Closed-form bounds for a benzenoid C₂₈H₁₆ hydrocarbon of seven rings in the Hubbard model

The molecule is C₂₈H₁₆, with the SMILES c1ccc2c(c1)cc1c3c2cccc3c2cccc3cc4ccccc4c1c32. Its 28 carbons, numbered in that order, have one π orbital each, and the 34 bonds are 1–2–3–4–5–6, 7–8–…–28, 1–6, 4–10, 5–7, 8–27, 9–14, 15–28, 19–28 and 21–26. The Hamiltonian is H = −t Σ hᵢⱼ + U Σ nᵢ↑nᵢ↓, where hᵢⱼ = Σσ (c†ᵢσ cⱼσ + h.c.) hops along a bond. Here t = 1 and U = 3, so energies are in units of t.

We bracket E₀, the lowest energy of this finite lattice model with 28 π electrons, from the bond graph and its spectrum. Working figures are rounded, while bounds come from interval arithmetic.

Bounds are rounded outwards (lower ones down, upper ones up), and working figures to the nearest. Gaps and percentages come from the printed bounds.

The graph is bipartite, with the 14 atoms 1, 3, 5, 8, 10, 12, 14, 16, 18, 20, 22, 24, 26 and 28 on one sublattice and 14 on the other, so by Lieb's theorem the ground state has spin 0. Its adjacency matrix A has no zero eigenvalues, and the eigenvalues are ±x, where y = x² solves y¹⁴ − 34y¹³ + 509y¹² − … + 400 = 0. So x = 2.64310, 2.35142, 2.12282, 1.91510, 1.74160, 1.51893, 1.35776, 1.25783, 1.15584, 1 (twice), 0.78285, 0.72430 and 0.26733. Dropping the repulsion gives E₀ ≥ −2Σx ≥ −39.678.

At half filling the repulsion equals 1.5Σ(nᵢ − 1)². Shared equally among each atom's bonds, it leaves 34 dimers, whose lowest states are singlets at w/2 − √(w²/4 + 4), with w the mean of 3/degree over the two ends.

degrees | bonds | w | energy ≥
2 and 2 | 10 | 3/2 | −1.3861
2 and 3 | 12 | 5/4 | −1.4704
3 and 3 | 12 | 1 | −1.5616

These add up to −50.2450, worse than dropping the repulsion. Give each atom all of its repulsion and half of each hop. Its d neighbours act as one orbital with hopping √d/2, so that star's lowest energy is 0.75 − √(0.5625 + d). With 16 of degree 2 and 12 of degree 3, E₀ ≥ −16×0.8508 − 12×1.1375 = −27.2628.

Langer and Mattis's bound splits H − 21 by spin, into two copies of Tσ + 0.75Σsᵢ(nᵢσ − ½), where Tσ is one spin's hopping and sᵢ = 2nᵢ,−σ − 1 = ±1 is conserved. With s the diagonal matrix of those signs, each is at least −½tr√(A² + 0.5625 − 0.75(As + sA)). Changing sign on one sublattice reverses only the last term, so by concavity it can be dropped:
E₀ ≥ 21 − tr√(A² + 0.5625) ≈ 21 − 2(2.7474 + 2.4681 + 2.2514 + 2.0567 + 1.8962 + 1.6940 + 1.5511 + 1.4645 + 1.3778 + 2×1.2500 + 1.0841 + 1.0426 + 0.7962) = −24.8602, and the certified bound is E₀ ≥ −24.861.

For upper bounds, let the two spins fill the negative levels of −A with opposite staggered potentials ±Δ. At Δ = 0.8, with ω = √(x² + Δ²), each eigenvalue ±x contributes −x²/ω to the hopping energy and Δ/ω to the total staggered moment.

x | eigenvalues | ω | x²/ω | Δ/ω
2.64310 | 2 | 2.76152 | 2.52976 | 0.28970
2.35142 | 2 | 2.48378 | 2.22611 | 0.32209
2.12282 | 2 | 2.26856 | 1.98644 | 0.35265
1.91510 | 2 | 2.07548 | 1.76711 | 0.38545
1.74160 | 2 | 1.91655 | 1.58262 | 0.41742
1.51893 | 2 | 1.71673 | 1.34392 | 0.46600
1.35776 | 2 | 1.57592 | 1.16980 | 0.50764
1.25783 | 2 | 1.49068 | 1.06135 | 0.53667
1.15584 | 2 | 1.40569 | 0.95040 | 0.56912
1.00000 | 4 | 1.28062 | 0.78087 | 0.62470
0.78285 | 2 | 1.11931 | 0.54753 | 0.71473
0.72430 | 2 | 1.07917 | 0.48612 | 0.74131
0.26733 | 2 | 0.84348 | 0.08473 | 0.94845

The hopping energy is −34.59526, and the moment per atom is m = 0.535759. Each atom's double occupancy is (1 − mᵢ²)/4, and uneven moments only lower the total, so this spin-density wave's repulsion is at most 21(1 − m²) ≈ 14.97221, and E₀ ≤ −19.623. A self-consistent unrestricted determinant reaches −19.674, with |n↑ − n↓| = 0.63 (20), 0.62 (7), 0.60 (18), 0.59 (6, 11, 13, 16, 22, 25), 0.58 (3), 0.57 (1, 2, 17, 23, 24), 0.56 (12), 0.50 (27), 0.48 (4, 15), 0.47 (8, 10, 14, 26) and 0.46 (5, 9, 19, 21, 28) on the atoms in brackets.

The free determinant Φ can also be mixed with Σ(nᵢ↑ − ½)(nᵢ↓ − ½)Φ. Φ's bond orders pᵢⱼ = (sign A)ᵢⱼ run from 0.417 on 14–15 to 0.732 on 22–23. Before rounding, they have Σp⁴ = 4.5336 over all pairs and Σp³ = 7.1583 over bonds. By Wick's theorem the new state has norm² v = (28 + 2×4.5336)/16 = 2.3167, and lies (39.6778 + 2×7.1583)/(4v) = 5.8266 above Φ. This two-state mixture has about −18.6778 + 2.9133 − √(2.9133² + 9v), and gives E₀ ≤ −21.180.

A product of singlets puts the six-electron ground state on the hexagons {1, 2, 3, 4, 5, 6}, {9, 10, 11, 12, 13, 14}, {15, 16, 17, 18, 19, 28} and {21, 22, 23, 24, 25, 26} (at most −4.4333 each) and the two-electron one on 7–8 (1.5 − √6.25 = −1.0000), and leaves one electron on each of atoms 20 and 27. The other nine bonds average to zero, so E₀ ≤ −18.733.

With the two-state mixture, −24.861 ≤ E₀ ≤ −21.180, a gap of 17% of that state's binding energy from separate atoms. Redoing the closed-form constructions at other U, with Δ retuned (to 0, the free determinant, for U ≤ 2), gives:

U | E₀ ≥ | ≤ spin-density wave | ≤ two-state mixture | ≤ product of singlets | gap to the best of these
0.5 | −36.391 | −36.177 | −36.275 | −30.866 | 0.32%
1 | −33.497 | −32.677 | −33.051 | −27.965 | 1.3%
2 | −28.675 | −25.677 | −26.978 | −22.873 | 6.3%
4 | −21.810 | −15.564 | −15.513 | −15.503 | 40%
8 | −14.211 | −8.294 | 6.716 | −8.664 | 64%
16 | −8.032 | −4.223 | 50.709 | −4.487 | 79%